Entropy of a five-state model with exclusions up to second neighbours on the square lattice

Each site of the infinite square lattice is in one of the states a, b, c, d, e. Horizontal, vertical and diagonal neighbours may not form the pairs bd, be, cc or de, in either order. All allowed configurations have weight 1. Bound κ = lim Z^(1/N), where Z sums these weights on a rectangle of N sites with free boundaries. The entropy per site is ln κ.

Bounds are rounded outwards (lower ones down, upper ones up), and the gaps between them come from the printed numbers.

Let λₙ and μₙ be the growth factors of Z per row on an open strip and on a cylinder, with rows of n sites. Building Z column by column instead uses a matrix S that is symmetric, because the weights are mirror symmetric. Rayleigh's principle for S, with half of a strip as trial vector, gives κ^(n−m) ≥ λₙ/λₘ for odd m < n, and tr Sⁿ gives κⁿ ≤ μₙ for even n (Calkin–Wilf).

Each growth factor is the top eigenvalue of a transfer matrix T. Rows equivalent under spatial symmetry, exchanging d with e or exchanging b with d form one class, as do those joined by a slash, which continue alike. Entry (i, j) sums the weights of all rows of class j that can follow one of class i. Rows that are forbidden, or that nothing can follow, are left out.

Strip of 1, on a, b, c: T = [1 3 1; 1 1 1; 1 3 0] has the characteristic factor x³ − 2x² − 6x − 2, so λ₁ ≈ 3.7448.
Strip of 2, on aa, ab/bb, ac, bc: T = [1 9 2 6; 1 3 2 2; 1 9 0 0; 1 3 0 0] maps (51, 26, 33, 15) to (441, 225, 285, 129), so 129/15 ≤ λ₂ ≤ 225/26. Numerically, λ₂ ≈ 8.6434. Closing it changes nothing, so μ₂ = λ₂.
Strip of 3, on aaa, aab, aac, aba/abb/bab/bbb, abc/bbc, aca/cac, acb, bac, bad, bcb/cbc, bcd: T = [1 6 2 15 12 2 6 6 6 6 6; 1 4 2 5 4 2 4 4 2 2 2; 1 6 1 15 6 0 0 3 6 0 0; 1 2 2 5 4 2 2 2 0 2 0; 1 2 1 5 2 0 0 1 0 0 0; 1 6 0 15 0 0 0 0 6 0 0; 1 4 0 5 0 0 0 0 2 0 0; 1 4 1 5 2 0 0 3 2 0 0; 1 2 2 0 0 2 2 2 1 0 1; 1 2 0 5 0 0 0 0 0 0 0; 1 2 0 0 0 0 0 0 1 0 0] maps (28, 15, 19, 11, 7, 15, 7, 10, 8, 5, 3) to (633, 339, 422, 253, 156, 331, 159, 222, 171, 113, 66), so 171/8 ≤ λ₃ ≤ 253/11. Numerically, λ₃ ≈ 22.513.
Cylinder of 3, on aaa, aab/abb/bbb, aac, abc/bbc: T = [1 21 3 27; 1 7 3 9; 1 21 0 0; 1 7 0 0] maps (53, 23, 30, 12) to (950, 412, 536, 214), so 214/12 ≤ μ₃ ≤ 950/53. Numerically, μ₃ ≈ 17.893.
Cylinder of 4, on aaaa, aaab, aaac, aabb/abab/abbb/bbbb, aabc, abac, abad, abbc/abcb/bbbc, abcd, acac, acbc, bcbc, bcdc: T = [1 12 4 33 24 12 12 48 24 2 12 6 12; 1 6 4 11 12 6 2 16 4 2 6 2 2; 1 12 1 33 6 3 12 12 6 0 0 0 0; 1 4 4 11 8 4 0 16 0 2 4 2 0; 1 6 1 11 4 1 2 4 2 0 0 0 0; 1 6 1 11 2 3 2 4 0 0 0 0 0; 1 2 4 0 4 2 1 0 2 2 2 0 1; 1 4 1 11 2 1 0 4 0 0 0 0 0; 1 2 1 0 2 0 1 0 1 0 0 0 0; 1 12 0 33 0 0 12 0 0 0 0 0 0; 1 6 0 11 0 0 2 0 0 0 0 0 0; 1 4 0 11 0 0 0 0 0 0 0 0 0; 1 2 0 0 0 0 1 0 0 0 0 0 0] maps (249, 108, 138, 91, 57, 57, 38, 48, 17, 109, 43, 37, 11) to (11408, 4960, 6333, 4150, 2623, 2589, 1746, 2183, 772, 5004, 1974, 1682, 503), so 772/17 ≤ μ₄ ≤ 2623/57. Numerically, μ₄ ≈ 45.732.

Each eigenvalue lies between a Rayleigh quotient and the largest ratio (Tv)ᵢ/vᵢ of a positive vector (Collatz–Wielandt), and what follows uses those enclosures unrounded, or the exact values. The table takes the best m, and gives the least gap so far in ln κ over the entropy, Δ ≈ 0.93 per site. The time at n = 5 includes finding μ₅.
n | m | κ ≥ | κ ≤ | gap/Δ | time
2 | 1 | 2.3080 | 2.9400 | 26% | <0.01 s
3 | 1 | 2.4518 | – | 20% | <0.01 s
4 | 3 | 2.5190 | 2.6005 | 3.4% | 0.02 s
5 | 3 | 2.5327 | – | 2.8% | 0.06 s
6 | 5 | 2.5379 | 2.5588 | 0.88% | 0.5 s
7 | 5 | 2.5396 | – | 0.81% | 0.5 s
8 | 7 | 2.5401 | 2.5479 | 0.33% | 16 s

Parity matters here: λ₃/λ₂ = 2.605 exceeds κ.

Altogether 0.9322 ≤ ln κ ≤ 0.9353. With activities exp(∓0.2) for state a, μ₈ gives κ ≤ 2.3084 and κ ≤ 2.8428. By convexity, with κ ≥ 2.5401, its share ρ of the sites obeys 0.478 ≤ ρ ≤ 0.563.